A lower bound worked in full for difluorodiazirine (CF₂N₂) with C–F1 at 1.6 Å, (4e, 4o)

The model geometry is C2v, with these bond lengths in Å: each C–F 1.33; each C–N 1.41; N1–N2 1.24. Angle: F1–C–N1 121°. Dihedral: F1–C–N1–N2 about 107°. From there C–F1 is set to 1.6 Å, the pieces moving rigidly. H is the Coulomb Hamiltonian of 4 electrons in the 4 natural orbitals of a ¹A′ CASSCF/cc-pVDZ solution, with 17 inner orbitals (12 a′, 5 a″) kept full.

Orbitals (Cs labels; main atomic weights):
1 (a′): σ(C–F1); F1 2p 63%, C 2p 23%
2 (a′): mixed; N 2p 89%
3 (a″): mixed; N 2p 100%
4 (a′): σ*(C–F1); C 2p 35%, F1 2p 28%, C 2s 21%

With E_pq = Σ_σ a†_pσ a_qσ, and leaving out the constant energy of the nuclei and inner orbitals, H = Σ h_pq E_pq + ½ Σ (pq|rs)(E_pq E_rs − δ_qr E_ps). The integrals below, rounded to whole millihartrees (mEh), define this finite model, whose lower bounds say nothing about the continuum. Those not related to them by permutation symmetry are zero.
h₁₁ = −1965, h₂₂ = −1654, h₃₃ = −1285, h₄₄ = −1375, h₁₂ = 25, h₁₄ = 28, h₂₄ = −61
(11|11) = 657, (22|22) = 503, (33|33) = 599, (44|44) = 720, (11|22) = 297, (11|33) = 260, (11|44) = 663, (22|33) = 534, (22|44) = 313, (33|44) = 279
(12|12) = 47, (13|13) = 8, (14|14) = 214, (23|23) = 166, (24|24) = 26, (34|34) = 5
(11|12) = −100, (11|14) = −91, (11|24) = 67, (12|14) = 56, (12|22) = 56, (12|24) = −29, (12|33) = 74, (12|44) = −91, (13|23) = 36, (13|34) = −4, (14|22) = 23, (14|24) = −55, (14|33) = 39, (14|44) = −45, (22|24) = −29, (23|34) = −24, (24|33) = −43, (24|44) = 61

Enclose its lowest singlet energy E by a trial state and a certificate short enough to check.

Energy bounds are rounded outwards (lower ones down, upper ones up), and floors on eigenvalues and the certificate's constant are rounded down. Gaps come from the printed energies.

The determinant Φ with occupations |2200⟩ has E₀ = 2h₁₁ + 2h₂₂ + (11|11) + (22|22) + 4(11|22) − 2(12|12) = −4984. These orthogonal functions have its spin:
E₃₂²Φ/2, with coupling to Φ (23|23) = 166, lies −2h₂₂ + 2h₃₃ − (22|22) + (33|33) − 4(11|22) + 4(11|33) + 2(12|12) − 2(13|13) = 764 above it
E₄₁²Φ/2, with coupling to Φ (14|14) = 214, lies −2h₁₁ + 2h₄₄ − (11|11) + (44|44) − 4(11|22) + 4(22|44) + 2(12|12) − 2(24|24) = 1349 above it
E₄₁E₄₂Φ, with squared norm 2 and coupling to Φ 2(14|24) = −110
E₃₁E₃₂Φ, with squared norm 2 and coupling to Φ 2(13|23) = 72
E₃₁²E₄₂²Φ/4, with coupling to Φ 0
On Φ and these, H − E₀ has the lower triangle [0; 166, 764; 214, 0, 1349; −110, 0, 92, 2782; 72, −74, 0, 10, 2304; 0, 214, 166, −72, 110, 2089]. The coefficients 1, −0.21, −0.16, 0.04, −0.04, 0.04 give E ≤ −4984 − 81.8084/1.0777 ≤ −5059.91. Full CI, which is numerically exact, gives E ≤ −5060.856, so the correlation energy E₀ − E is 76.856 mEh.

On 4 electrons, H is a sum over pairs of K = (h + h′)/3 + v, where h and h′ act on the pair's two electrons and v is their repulsion. A singlet has on average 3 singlet and 3 triplet pairs. Each costs at least K's lowest eigenvalue for its spin (the D condition). The normalized pair 11 has 2×(−1965)/3 + 657 = −653.0, and 12 has (−1965 − 1654)/3 + 297 ± 47. Here are K's blocks, as rounded lower triangles, each with a floor on its eigenvalues that was proved by exact elimination.
Singlet 11, 12, 14, 22, 24, 33, 44: [−653.0; −129.6, −862.3; −115.5, 102.7, −236.3; 47.0, 91.0, −41.0, −599.7; 79.2, 3.3, −137.7, −69.8, −670.7; 8.0, 50.9, −5.7, 166.0, −33.9, −257.7; 214.0, −77.8, −50.4, 26.0, 57.5, 5.0, −196.7] ≥ −973.6
Singlet 13, 23, 34: [−815.3; 118.3, −279.7; 44.3, −87.3, −602.7] ≥ −855.9
Triplet 12, 14, 24: [−956.3; −9.3, −664.3; −61.3, −27.7, −722.7] ≥ −972.3
Triplet 13, 23, 34: [−831.3; 46.3, −611.7; −52.3, 39.3, −612.7] ≥ −855.3
So E ≥ −3×973.6 − 3×972.3 = −5837.7, a gap of 1011% of the correlation energy.

Holes give the Q condition. The full shell has the Fock elements F₁₁ = −1965 + 657 + 2×297 − 47 + 2×260 − 8 + 2×663 − 214 = 863, F₂₂ = −1654 + 503 + 2×297 − 47 + 2×534 − 166 + 2×313 − 26 = 898, F₃₃ = −1285 + 599 + 2×260 − 8 + 2×534 − 166 + 2×279 − 5 = 1281, F₄₄ = −1375 + 720 + 2×663 − 214 + 2×313 − 26 + 2×279 − 5 = 1610, F₁₂ = −34, F₁₄ = 49 and F₂₄ = −13, and the energy tr(h + F) = −1627. Its 4 holes have −F for h and the same repulsion, and form 3 singlet and 3 triplet pairs.
Singlet 11, 12, 14, 22, 24, 33, 44: [81.7; −125.4, −243.0; −151.8, 127.3, 52.7; 47.0, 95.2, −41.0, −95.7; 79.2, −22.3, −134.7, −34.9, −497.0; 8.0, 50.9, −5.7, 166.0, −33.9, −255.0; 214.0, −77.8, −86.7, 26.0, 92.4, 5.0, −353.3] ≥ −567.2
Singlet 13, 23, 34: [−446.7; 121.3, −26.3; 18.7, −62.7, −679.7] ≥ −689.8
Triplet 12, 14, 24: [−337.0; 15.3, −375.3; −35.7, −24.7, −549.0] ≥ −557.6
Triplet 13, 23, 34: [−462.7; 49.3, −358.3; −26.7, 14.7, −689.7] ≥ −694.1
So E ≥ −1627 − 3×689.8 − 3×694.1 = −5778.7, a gap of 934%.

Subtracting squares first does better. Let γ_pq = ⟨E_pq⟩ and Γ_pq,rs = Σ_στ ⟨a†_pσ a†_qτ a_sτ a_rσ⟩ = Γ_qp,sr = Γ_rs,pq in a real state, so that ⟨H⟩ = Σ h_pq γ_pq + ½ Σ (pr|qs) Γ_pq,rs. ‖B‖² is ⟨B†B⟩ summed over any spin components, P†_pq = a†_p↑a†_q↓ + a†_q↑a†_p↓ (one term if p = q), T†_pq creates a normalized triplet pair, and σ_pq = a†_p σ a_q with Pauli's matrices.
s₁ = ‖P†₂₂ + 0.24P†₃₃ + 0.2P†₁₂‖² = 1.1376 − 0.04γ₁₁ − 1.04γ₂₂ − 0.0576γ₃₃ − 0.4γ₁₂ + 0.04Γ₁₂,₁₂ + 0.04Γ₁₂,₂₁ + 0.5Γ₂₂,₂₂ + 0.0288Γ₃₃,₃₃ + 0.4Γ₁₂,₂₂ + 0.096Γ₁₂,₃₃ + 0.24Γ₂₂,₃₃
s₂ = ‖P†₁₄ − 0.89P†₁₁ + 0.51P†₁₂ − 0.19P†₄₄‖² = 3.3484 − 2.0522γ₁₁ − 0.2601γ₂₂ − 1.0361γ₄₄ + 0.9078γ₁₂ + 2.16γ₁₄ − 1.02γ₂₄ + 0.39605Γ₁₁,₁₁ + 0.2601Γ₁₂,₁₂ + 0.2601Γ₁₂,₂₁ + Γ₁₄,₁₄ + Γ₁₄,₄₁ + 0.01805Γ₄₄,₄₄ − 0.9078Γ₁₁,₁₂ − 1.78Γ₁₁,₁₄ + 0.1691Γ₁₁,₄₄ + 1.02Γ₁₂,₁₄ + 1.02Γ₁₂,₄₁ − 0.1938Γ₁₂,₄₄ − 0.38Γ₁₄,₄₄
s₃ = ‖P†₁₁ + 0.18P†₄₄ − 0.16P†₁₂ + 0.14P†₂₄‖² = 1.1228 − 1.0256γ₁₁ − 0.0452γ₂₂ − 0.052γ₄₄ + 0.32γ₁₂ + 0.0448γ₁₄ − 0.0504γ₂₄ + 0.5Γ₁₁,₁₁ + 0.0256Γ₁₂,₁₂ + 0.0256Γ₁₂,₂₁ + 0.0196Γ₂₄,₂₄ + 0.0196Γ₂₄,₄₂ + 0.0162Γ₄₄,₄₄ − 0.32Γ₁₁,₁₂ + 0.28Γ₁₁,₂₄ + 0.18Γ₁₁,₄₄ − 0.0448Γ₁₂,₂₄ − 0.0448Γ₁₂,₄₂ − 0.0576Γ₁₂,₄₄ + 0.0504Γ₂₄,₄₄
s₄ = ‖P†₂₂ + 0.67P†₁₁ + 0.21P†₃₃ + 0.14P†₄₄‖² = 1.5126 − 0.4489γ₁₁ − γ₂₂ − 0.0441γ₃₃ − 0.0196γ₄₄ + 0.22445Γ₁₁,₁₁ + 0.5Γ₂₂,₂₂ + 0.02205Γ₃₃,₃₃ + 0.0098Γ₄₄,₄₄ + 0.67Γ₁₁,₂₂ + 0.1407Γ₁₁,₃₃ + 0.0938Γ₁₁,₄₄ + 0.21Γ₂₂,₃₃ + 0.14Γ₂₂,₄₄ + 0.0294Γ₃₃,₄₄
s₅ = ‖P†₂₂ − 0.54P†₁₄ + 0.21P†₃₃‖² = 1.6273 − 0.2916γ₁₁ − γ₂₂ − 0.0441γ₃₃ − 0.2916γ₄₄ + 0.2916Γ₁₄,₁₄ + 0.2916Γ₁₄,₄₁ + 0.5Γ₂₂,₂₂ + 0.02205Γ₃₃,₃₃ − 1.08Γ₁₄,₂₂ − 0.2268Γ₁₄,₃₃ + 0.21Γ₂₂,₃₃
s₆ = ‖σ₂₂ + 0.61σ₁₄ − 0.09σ₄₁‖² = 0.0243γ₁₁ + 3γ₂₂ + 1.1163γ₄₄ − 0.7604Γ₁₄,₁₄ − 0.3802Γ₁₄,₄₁ − 3Γ₂₂,₂₂ + 0.3294Γ₁₁,₄₄ − 2.08Γ₁₂,₂₄ − 1.04Γ₁₂,₄₂
s₇ = ‖T†₁₄ + 0.43T†₁₂‖² = 3.5547 − 1.77735γ₁₁ − 0.27735γ₂₂ − 1.5γ₄₄ − 1.29γ₂₄ + 0.09245Γ₁₂,₁₂ − 0.09245Γ₁₂,₂₁ + 0.5Γ₁₄,₁₄ − 0.5Γ₁₄,₄₁ + 0.43Γ₁₂,₁₄ − 0.43Γ₁₂,₄₁
s₈ = ‖σ₃₃‖² = 3γ₃₃ − 3Γ₃₃,₃₃
s₉ = ‖σ₄₄ + 0.07σ₂₂‖² = 0.0147γ₂₂ + 3γ₄₄ − 0.0147Γ₂₂,₂₂ − 0.14Γ₂₄,₂₄ − 0.28Γ₂₄,₄₂ − 3Γ₄₄,₄₄

In ⟨H⟩ − 156.9s₁ − 139s₂ − 316s₃ − 67s₄ − 68s₅ − 17s₆ − 73s₇ − 32.2s₈ − 47.4s₉, these coefficients change:
constant: −1.1376×156.9 − 3.3484×139 − 1.1228×316 − 1.5126×67 − 1.6273×68 − 3.5547×73 ≥ −1470.22
γ₁₁: −1965 + 0.04×156.9 + 2.0522×139 + 1.0256×316 + 0.4489×67 + 0.2916×68 − 0.0243×17 + 1.77735×73 ≈ −1170.14
γ₂₂: −1654 + 1.04×156.9 + 0.2601×139 + 0.0452×316 + 67 + 68 − 3×17 + 0.27735×73 − 0.0147×47.4 ≈ −1336.84
γ₃₃: −1285 + 0.0576×156.9 + 0.0441×67 + 0.0441×68 − 3×32.2 ≈ −1366.61
γ₄₄: −1375 + 1.0361×139 + 0.052×316 + 0.0196×67 + 0.2916×68 − 1.1163×17 + 1.5×73 − 3×47.4 ≈ −1245.09
γ₁₂: 50 + 0.4×156.9 − 0.9078×139 − 0.32×316 ≈ −114.54
γ₁₄: 56 − 2.16×139 − 0.0448×316 ≈ −258.4
γ₂₄: −122 + 1.02×139 + 0.0504×316 + 1.29×73 ≈ 129.88
Γ₁₁,₁₁: 328.5 − 0.39605×139 − 0.5×316 − 0.22445×67 ≈ 100.41
Γ₁₂,₁₂: 297 − 0.04×156.9 − 0.2601×139 − 0.0256×316 − 0.09245×73 ≈ 239.73
Γ₁₂,₂₁: 47 − 0.04×156.9 − 0.2601×139 − 0.0256×316 + 0.09245×73 ≈ 3.23
Γ₁₄,₁₄: 663 − 139 − 0.2916×68 + 0.7604×17 − 0.5×73 ≈ 480.6
Γ₁₄,₄₁: 214 − 139 − 0.2916×68 + 0.3802×17 + 0.5×73 ≈ 98.13
Γ₂₂,₂₂: 251.5 − 0.5×156.9 − 0.5×67 − 0.5×68 + 3×17 + 0.0147×47.4 ≈ 157.25
Γ₂₄,₂₄: 313 − 0.0196×316 + 0.14×47.4 ≈ 313.44
Γ₂₄,₄₂: 26 − 0.0196×316 + 0.28×47.4 ≈ 33.08
Γ₃₃,₃₃: 299.5 − 0.0288×156.9 − 0.02205×67 − 0.02205×68 + 3×32.2 ≈ 388.6
Γ₄₄,₄₄: 360 − 0.01805×139 − 0.0162×316 − 0.0098×67 + 3×47.4 ≈ 493.92
Γ₁₁,₁₂: −200 + 0.9078×139 + 0.32×316 ≈ 27.3
Γ₁₁,₁₄: −182 + 1.78×139 = 65.42
Γ₁₁,₂₂: 47 − 0.67×67 = 2.11
Γ₁₁,₂₄: 112 − 0.28×316 = 23.52
Γ₁₁,₃₃: 8 − 0.1407×67 ≈ −1.43
Γ₁₁,₄₄: 214 − 0.1691×139 − 0.18×316 − 0.0938×67 − 0.3294×17 ≈ 121.73
Γ₁₂,₁₄: 134 − 1.02×139 − 0.43×73 = −39.17
Γ₁₂,₂₂: 112 − 0.4×156.9 = 49.24
Γ₁₂,₂₄: −58 + 0.0448×316 + 2.08×17 ≈ −8.48
Γ₁₂,₃₃: 72 − 0.096×156.9 ≈ 56.94
Γ₁₂,₄₁: 112 − 1.02×139 + 0.43×73 = 1.61
Γ₁₂,₄₂: 46 + 0.0448×316 + 1.04×17 ≈ 77.84
Γ₁₂,₄₄: −110 + 0.1938×139 + 0.0576×316 ≈ −64.86
Γ₁₄,₂₂: −58 + 1.08×68 = 15.44
Γ₁₄,₃₃: −8 + 0.2268×68 ≈ 7.42
Γ₁₄,₄₄: −90 + 0.38×139 = −37.18
Γ₂₂,₃₃: 166 − 0.24×156.9 − 0.21×67 − 0.21×68 ≈ 99.99
Γ₂₂,₄₄: 26 − 0.14×67 = 16.62
Γ₂₄,₄₄: 122 − 0.0504×316 ≈ 106.07
Γ₃₃,₄₄: 5 − 0.0294×67 ≈ 3.03
Sharing each, unrounded, among its equal moments gives new integrals, and a new K.
Singlet 11, 12, 14, 22, 24, 33, 44: [−579.27; −7.69, −592.70; −14.65, 2.87, −226.34; 2.11, 7.82, 10.92, −576.73; 16.63, −8.39, −165.09, −10.40, −514.12; −1.43, 40.26, 5.25, 99.99, −33.94, −133.86; 121.73, −45.86, −87.19, 16.62, 105.62, 3.03, 157.77] ≥ −599.22
Singlet 13, 23, 34: [−577.58; 90.91, −201.15; −8.07, −45.35, −586.56] ≥ −599.08
Triplet 12, 14, 24: [−599.16; 1.26, −422.61; −0.09, −55.09, −580.28] ≥ −599.23
Triplet 13, 23, 34: [−593.58; 18.91, −533.15; 0.07, −2.65, −596.56] ≥ −599.26
So E ≥ −1470.22 − 3×599.22 − 3×599.26 = −5065.66, a gap of 6.3%, and with the short trial state −5065.66 ≤ E ≤ −5059.91.

What each square buys, with the weights optimized afresh each time:
square | E ≥ with those up to it | E ≥ with all but it
s₁ | −5515 | −5131.7
s₂ | −5293 | −5289
s₃ | −5208.5 | −5227.0
s₄ | −5138.1 | −5145.0
s₅ | −5112.4 | −5086.2
s₆ | −5101.2 | −5097.7
s₇ | −5082.0 | −5098.9
s₈ | −5074.0 | −5077.8
s₉ | −5065.0 | −5074.0

A semidefinite program over all squares of aa, a†a† and a†a (DQG) certifies −5061.012 (a gap of 0.20%, in 0.02 s). Adding T1 and T2′, the sums of two squares of cubic operators whose three-electron terms cancel, gives −5060.857 (exact but for rounding).